Six quantum particles joined as a network of 9 bonds: bounds from springs

Six distinguishable particles of mass 1 move in the three-dimensional continuum at zero total momentum. They are bonded along 13, 23, 24, 25, 34, 36, 45, 46, 56, and H = Σpᵢ²/2mᵢ + Σ_bonds v(r), with ħ = 1. Bound the ground-state energy E for v = −1/r and v = r⁶.

Bounds are rounded outwards (lower ones down, upper ones up), and the constants in their formulas in the safe direction. Percentages come from the printed numbers.

If the kinetic energy is at least Σap², with each p conjugate to its bond, then E is at least the sum of the lowest levels e(a) of ap² + v. The naive split divides each particle's 1/2m equally among its bonds. Any springs kr²/2 on the bonds give a split that wastes nothing: if their ground state has ⟨r²⟩ = (3/2)D on a bond, then a = kD²/2 and p = Σₗ⟨rₗ·r⟩pₗ/⟨r²⟩ (optimized Hall–Post). In the tables D, a and e are rounded down in turn, and sums count each bond of a row. For k = 1 the normal modes' z = ω² solve (z − 3)(z − 5)(z³ − 10z² + 28z − 18) = 0, and are 0.914, 3, 3.57, 5, 5.51, so Σω = ΣD ≈ 9.16.
bonds | naive a | D | a
13 | 1/2 + 1/8 = 5/8 | 1.30517 | 0.85173
23, 36 | 1/6 + 1/8 = 7/24 | 0.99882 | 0.49882
24, 46 | 1/6 + 1/8 = 7/24 | 0.95949 | 0.46031
25, 56 | 1/6 + 1/6 = 1/3 | 1.02392 | 0.52420
34 | 1/8 + 1/8 = 1/4 | 0.93376 | 0.43595
45 | 1/8 + 1/6 = 7/24 | 0.95885 | 0.45969

For v = −1/r, scaling gives e(a) = −0.25/a. The best springs obey k ∝ 1/D^(3/2), solved by iteration (0.04 s) and rounded.
bond | naive e | e at k = 1 | tuned k | D | a | e
13 | −0.4000 | −0.2936 | 0.23 | 2.5835 | 0.7675 | −0.3258
23 (×2) | −0.8572 | −0.5012 | 0.86 | 1.0741 | 0.4960 | −0.5041
24 (×2) | −0.8572 | −0.5432 | 0.97 | 0.9918 | 0.4770 | −0.5242
25 (×2) | −0.7500 | −0.4770 | 0.84 | 1.0931 | 0.5018 | −0.4983
34 | −1.0000 | −0.5735 | 1 | 0.9739 | 0.4742 | −0.5273
45 | −0.8572 | −0.5439 | 0.97 | 0.9935 | 0.4787 | −0.5223
Summing over bonds gives E ≥ −7.1860 (naive), −4.4538 (k = 1) and −4.4286 (tuned k). Parabolas α + 0.104 kr²/2 that touch v lie above it, so envelope theory gives Σα + (3/2)Σω ≤ −5.9051 + 12.2101 × √0.104, and E ≤ −1.9674. A Gaussian with variances sD has ⟨H⟩ ≤ 3.0526/s − 6.7736/√s, so E ≤ −3.7575 at s = 0.812. Write it as exp(−ρ²/4s). Any function of this hyperradius ρ sees at most −0.81403∇² − 24.896/ρ in 15 dimensions, the operator that reproduces those terms, so E ≤ −3.8847. A sum of 50 Gaussians reaches −4.1043 (9.6 s).
Thus −4.4286 ≤ E ≤ −4.1043. Relative to the best upper bound, the three splits fall short by 75%, 8.5% and 7.9%, and the envelope misses by 52%. Tuning the springs closes 7% of the gap left at k = 1.

For v = r⁶, scaling gives e(a) ≥ 4.33859 a^(3/4). The best springs obey k ∝ D², solved by iteration (0.05 s) and rounded.
bond | naive e | e at k = 1 | tuned k | D | a | e
13 | 3.049 | 3.8465 | 1 | 1.31921 | 0.87015 | 3.9088
23 (×2) | 1.721 | 2.5751 | 0.76 | 1.14892 | 0.50160 | 2.5859
24 (×2) | 1.721 | 2.4245 | 0.72 | 1.12084 | 0.45226 | 2.3927
25 (×2) | 1.903 | 2.6728 | 0.79 | 1.16883 | 0.53963 | 2.7316
34 | 1.533 | 2.3276 | 0.69 | 1.09607 | 0.41447 | 2.2411
45 | 1.721 | 2.4221 | 0.72 | 1.11634 | 0.44863 | 2.3782
Summing over bonds gives E ≥ 16.993 (naive), 23.9410 (k = 1) and 23.9485 (tuned k). Parabolas α + 4.84 kr²/2 that touch v lie below it, so envelope theory gives Σα + (3/2)Σω ≥ −8.891 + 12.129 × √4.84, and E ≥ 17.792. A Gaussian with variances sD has ⟨H⟩ ≤ 3.0325/s + 1475.0 s³, so E ≤ 24.991 at s = 0.162. Functions of its hyperradius see at most −0.80867∇² + 0.30444 ρ⁶ in 15 dimensions, so E ≤ 24.639. A sum of 50 Gaussians reaches 24.294 (3.5 s).
Thus 23.9485 ≤ E ≤ 24.294. Relative to the best upper bound, the three splits fall short by 30%, 1.5% and 1.4%, and the envelope misses by 27%. Tuning the springs closes 2% of the gap left at k = 1.